Counting the bound states of the well e^(−r)/(1 + r)

In the continuum in three dimensions, H = −∇² + V(r) (ħ = 1, mass ½), with V(r) = −500e^(−r)/(1 + r). For E = 0, −40 and −100, limit the number N(ℓ) of levels below E with angular momentum ℓ, and the total Σ(2ℓ + 1)N(ℓ).

Limits and their constants are rounded outwards to the digits shown (lower ones down, upper ones up), before being turned into whole counts. The tables' limits and the percentages come from the printed numbers.

In t = ln r, N(ℓ) counts the levels of −d²/dt² − q below −λ², where λ = ℓ + ½ and q = r²(E − V). At E = 0, q = 500r²e^(−r)/(1 + r), which peaks at r ≈ 1.4. As q ≤ 100.71 ≤ 10.5², only ℓ ≤ 9 can count (Hardy). Each nodal interval needs its own share of ∫q₊^p dt, where q₊ = max(q, 0) (Bargmann for p = 1, otherwise Glaser–Martin–Grosse–Thirring):
∫q₊ dt ≈ 201.83, times 1/2, gives N ≤ 100.92/λ
∫q₊² dt ≈ 14161, times 3/16, gives N ≤ 2656/λ³
∫q₊⁴ dt ≈ 1.0082×10⁸, times 945/8192, gives N ≤ 11640000/λ⁷
∫√q₊ dt ≈ 29.323, times 2/π, gives N ≤ 18.67, as V is monotonic (Calogero–Cohn)
Solvable wells in t, with y ∝ r^b, give both limits. Morse's c + A(2y − y²) has ⌈(√A − √(λ² − c))/|b| − ½⌉ levels. Pöschl and Teller's c + Ay/(1 + y)² has ⌈(√(A + b²/4) − 2√(λ² − c))/b − ½⌉ levels. A negative count means none. Interval arithmetic proves:
(a) Aimed at ℓ = 6, y = √(r/1.5) allows q ≥ −146.59 + 240(2y − y²), so N ≥ ⌈30.48386 − 2√(λ² + 146.59)⌉.
(b) Aimed at ℓ = 0, y = (r/1.1)^(3/2) allows q ≥ −20.14 + 392y/(1 + y)², so N ≥ ⌈12.708 − 4√(λ² + 20.14)/3⌉.
(c) Aimed at ℓ = 6, y = (r/1.3)² allows q ≤ 7.07 + 400y/(1 + y)², so N ≤ ⌈9.513 − √(λ² − 7.07)⌉ for λ² > 7.07.
(d) Aimed at ℓ = 0, y = (r/1.1)² allows q ≤ 0.01 + 560y/(1 + y)², so N ≤ ⌈11.343 − √(λ² − 0.01)⌉.
The table has the three integral limits that depend on λ, which are to be rounded down, and the lettered ones, which are to be rounded up. Then come the range that all the limits prove, Calogero and Cohn's included, and the true N from a validated node count.
ℓ | p=1 | p=2 | p=4 | (a) | (b) | (c) | (d) | proved | N
0 | 201.9 | 21300 | 1490000000 | 6.24 | 6.68 | none | 10.86 | 7–11 | 9
1 | 67.3 | 787 | 682000 | 6.08 | 6.39 | none | 9.85 | 7–10 | 8
2 | 40.4 | 170 | 19100 | 5.75 | 5.85 | none | 8.85 | 6–9 | 7
3 | 28.9 | 61.95 | 1810 | 5.27 | 5.11 | 7.24 | 7.85 | 6–8 | 7
4 | 22.5 | 29.2 | 312 | 4.65 | 4.23 | 5.89 | 6.85 | 5–6 | 6
5 | 18.4 | 15.97 | 76.5 | 3.88 | 3.24 | 4.70 | 5.85 | 4–5 | 5
6 | 15.6 | 9.68 | 23.8 | 3.00004 | 2.17 | 3.59 | 4.85 | 4 | 4
7 | 13.5 | 6.30 | 8.73 | 1.99 | 1.05 | 2.51 | 3.85 | 2–3 | 3
8 | 11.9 | 4.33 | 3.64 | 0.89 | −0.11 | 1.44 | 2.85 | 1–2 | 2
9 | 10.7 | 3.10 | 1.67 | −0.30 | −1.31 | 0.40 | 1.85 | 0–1 | 1
The total, 376, is bracketed by 7 + 21 + 30 + 42 + 45 + 44 + 52 + 30 + 17 = 288 and 11 + 30 + 45 + 56 + 54 + 55 + 52 + 45 + 34 + 19 = 401. For ℓ ≤ 9, Bargmann alone allows 1961, and all the integrals 892. Numerically, as λ rises from ½, N drops at λ ≈ 1.270, 2.498, 3.635, 4.712, 5.744, 6.742, 7.712, 8.659 and 9.586. These have Σλ ≈ 50.558 and Σλ³ ≈ 2655.0, which are 50% and 99.96% of their Lieb–Thirring limits, 100.92 and 2656.

At E = −40, q = 500r²e^(−r)/(1 + r) − 40r², which peaks at r ≈ 0.85 and vanishes at 1.58. As q ≤ 54.57 ≤ 7.5², only ℓ ≤ 6 can count. The integrals are about 79.396, 3025.2, 6348000 and 15.769, so N ≤ 39.70/λ, 567.3/λ³, 732300/λ⁷ and 10.04.
(a) Aimed at ℓ = 4, y = r/0.85 allows q ≥ −23.55 + 77(2y − y²), so N ≥ ⌈8.274 − √(λ² + 23.55)⌉.
(b) Aimed at ℓ = 0, y = (r/0.9)^(3/2) allows q ≥ −0.46 + 54(2y − y²), so N ≥ ⌈4.398 − 2√(λ² + 0.46)/3⌉.
(c) Aimed at ℓ = 4, y = (r/0.76)³ allows q ≤ 11.78 + 192y/(1 + y)², so N ≤ ⌈4.146 − 2√(λ² − 11.78)/3⌉ for λ² > 11.78.
(d) Aimed at ℓ = 0, y = (r/0.75)² allows q ≤ 0.04 + 228y/(1 + y)², so N ≤ ⌈7.067 − √(λ² − 0.04)⌉.
ℓ | p=1 | p=2 | p=4 | (a) | (b) | (c) | (d) | proved | N
0 | 79.4 | 4540 | 93800000 | 3.39 | 3.83 | none | 6.61 | 4–7 | 5
1 | 26.5 | 169 | 42900 | 3.19 | 3.30 | none | 5.59 | 4–6 | 4
2 | 15.9 | 36.4 | 1200 | 2.81 | 2.67 | none | 4.58 | 3–5 | 4
3 | 11.4 | 13.3 | 114 | 2.29 | 2.02 | 3.69 | 3.58 | 3–4 | 3
4 | 8.83 | 6.23 | 19.6 | 1.65 | 1.36 | 2.21 | 2.58 | 2–3 | 2
5 | 7.22 | 3.41 | 4.82 | 0.93 | 0.70 | 1.29 | 1.58 | 1–2 | 1
6 | 6.11 | 2.07 | 1.50 | 0.16 | 0.04 | 0.47 | 0.58 | 1 | 1
The total, 100, is bracketed by 4 + 12 + 15 + 21 + 18 + 11 + 13 = 94 and 7 + 18 + 25 + 28 + 27 + 22 + 13 = 140.

At E = −100, q = 100r²(5e^(−r)/(1 + r) − 1), which peaks at r ≈ 0.56 and vanishes at 0.944. As q ≤ 26.06 ≤ 5.5², only ℓ ≤ 4 can count. The integrals are about 34.572, 621.63, 295310 and 10.105, so N ≤ 17.29/λ, 116.6/λ³, 34070/λ⁷ and 6.44.
(a) Aimed at ℓ = 3, y = (r/0.56)^(5/4) allows q ≥ −5.34 + 31(2y − y²), so N ≥ ⌈3.954 − 4√(λ² + 5.34)/5⌉.
(b) Aimed at ℓ = 0, y = (r/0.59)^(3/2) allows q ≥ −0.3 + 24(2y − y²), so N ≥ ⌈2.765 − 2√(λ² + 0.3)/3⌉.
(c) Aimed at ℓ = 3, y = (r/0.51)³ allows q ≤ 5.27 + 88y/(1 + y)², so N ≤ ⌈8/3 − 2√(λ² − 5.27)/3⌉ for λ² > 5.27.
(d) Aimed at ℓ = 0, y = (r/0.4)^(5/2) allows q ≤ 0.13 + 144y/(1 + y)², so N ≤ ⌈4.326 − 4√(λ² − 0.13)/5⌉.
ℓ | p=1 | p=2 | p=4 | (a) | (b) | (c) | (d) | proved | N
0 | 34.6 | 933 | 4370000 | 2.06 | 2.27 | none | 4.05 | 3–5 | 3
1 | 11.6 | 34.6 | 2000 | 1.75 | 1.70 | none | 3.17 | 2–4 | 2
2 | 6.92 | 7.47 | 55.9 | 1.23 | 1.05 | 2.01 | 2.35 | 2–3 | 2
3 | 4.94 | 2.72 | 5.30 | 0.59 | 0.40 | 0.91 | 1.55 | 1 | 1
4 | 3.85 | 1.28 | 0.92 | −0.10 | −0.26 | 0.09 | 0.74 | 0 | 0
The total, 26, is bracketed by 3 + 6 + 10 + 7 = 26 and 5 + 12 + 15 + 7 = 39.